Closed-form bounds for the phenalenyl radical in the Hubbard model

The molecule is C₁₃H₉, with the SMILES [CH]1C=Cc2cccc3cccc1c23. Its 13 carbons, numbered in that order, have one π orbital each, and the 15 bonds are 1–2–…–13, 1–12, 4–13 and 8–13. The Hamiltonian is H = −t Σ hᵢⱼ + U Σ nᵢ↑nᵢ↓, where hᵢⱼ = Σσ (c†ᵢσ cⱼσ + h.c.) hops along a bond. Here t = 1 and U = 6, so energies are in units of t.

We bracket E₀, the lowest energy of this finite lattice model with 13 π electrons, from the bond graph and its spectrum. Working figures are rounded, while bounds come from interval arithmetic.

Bounds are rounded outwards (lower ones down, upper ones up), and working figures to the nearest. Gaps and percentages come from the printed bounds.

The graph is bipartite, with the seven atoms 1, 3, 5, 7, 9, 11 and 13 on one sublattice and six on the other, so by Lieb's theorem the ground state has spin 1/2. Its adjacency matrix A has one zero eigenvalue, and the others are ±x, where y = x² solves y⁶ − 15y⁵ + 84y⁴ − 226y³ + 309y² − 207y + 54 = 0. So x = 2.44949, 1.73205 (twice) and 1 (three times). Dropping the repulsion gives E₀ ≥ −2Σx ≥ −17.828.

Langer and Mattis's bound splits H − 19.5 by spin, into two copies of Tσ + 1.5Σsᵢ(nᵢσ − ½), where Tσ is one spin's hopping and sᵢ = 2nᵢ,−σ − 1 = ±1 is conserved. With s the diagonal matrix of those signs, each is at least −½tr√(A² + 2.25 − 1.5(As + sA)). Changing sign on one sublattice reverses only the last term, so by concavity it can be dropped:
E₀ ≥ 19.5 − tr√(A² + 2.25) ≈ 19.5 − 2(2.8723 + 2×2.2913 + 3×1.8028) − 1.5 = −7.7266, and the certified bound is E₀ ≥ −7.727.

Counting closed walks avoids the eigenvalues. From tr A² = 30, Jensen's inequality gives E₀ ≥ 19.5 − 13√(30/13 + 2.25) ≥ −8.254. The graph has 15 bonds, 21 two-bond paths, 30 three-bond paths, four three-armed stars and three 6-cycles, so tr A⁴ = 2×15 + 4×21 = 114 and tr A⁶ = 2×15 + 12×21 + 6×30 + 12×4 + 12×3 = 546. The Gauss rule with these moments of y = x² has nodes at the roots of 97y² − 613y + 564, 1.1178 and 5.2018, with weights 9.2123 and 3.7877. It can only overestimate √(y + 2.25), whose fourth derivative is negative, so E₀ ≥ −7.746, which recovers 96% of the 0.527 that Jensen lost.

For upper bounds, let the two spins fill the negative levels of −A with opposite staggered potentials ±Δ. At Δ = 2.6, with ω = √(x² + Δ²), each eigenvalue ±x contributes −x²/ω to the hopping energy and Δ/ω to the total staggered moment.

x | eigenvalues | ω | x²/ω | Δ/ω
2.44949 | 2 | 3.57211 | 1.67968 | 0.72786
1.73205 | 4 | 3.12410 | 0.96028 | 0.83224
1.00000 | 6 | 2.78568 | 0.35898 | 0.93334
0.00000 | 1 | 2.60000 | 0.00000 | 1.00000

The hopping energy is −9.35436, and the moment per atom is m = 0.875748. Each atom's double occupancy is (1 − mᵢ²)/4, and uneven moments only lower the total, so this spin-density wave's repulsion is at most 19.5(1 − m²) ≈ 4.54478, and E₀ ≤ −4.809. A self-consistent unrestricted determinant reaches −4.818, with |n↑ − n↓| = 0.89 (1, 2, 3, 5, 6, 7, 9, 10, 11), 0.85 (13) and 0.84 (4, 8, 12) on the atoms in brackets.

A product of singlets puts the six-electron ground state on the hexagon {1, 2, 3, 4, 12, 13} (at most −2.6485) and the two-electron one on 6–7, 8–9 and 10–11 (3 − √13 = −0.6056 each), and leaves one electron on atom 5. The other six bonds average to zero, so E₀ ≤ −4.465.

With the unrestricted determinant, −7.727 ≤ E₀ ≤ −4.818, a gap of 60% of that state's binding energy from separate atoms. Redoing the closed-form constructions at other U gives:

U | E₀ ≥ | ≤ spin-density wave | ≤ product of singlets | gap to the best of these
0.5 | −16.399 | −16.211 | −12.571 | 1.2%
1 | −15.110 | −14.606 | −11.285 | 3.5%
2 | −12.920 | −11.449 | −9.117 | 13%
4 | −9.777 | −6.914 | −6.153 | 41%
8 | −6.324 | −3.666 | −3.464 | 73%
16 | −3.556 | −1.864 | −1.798 | 91%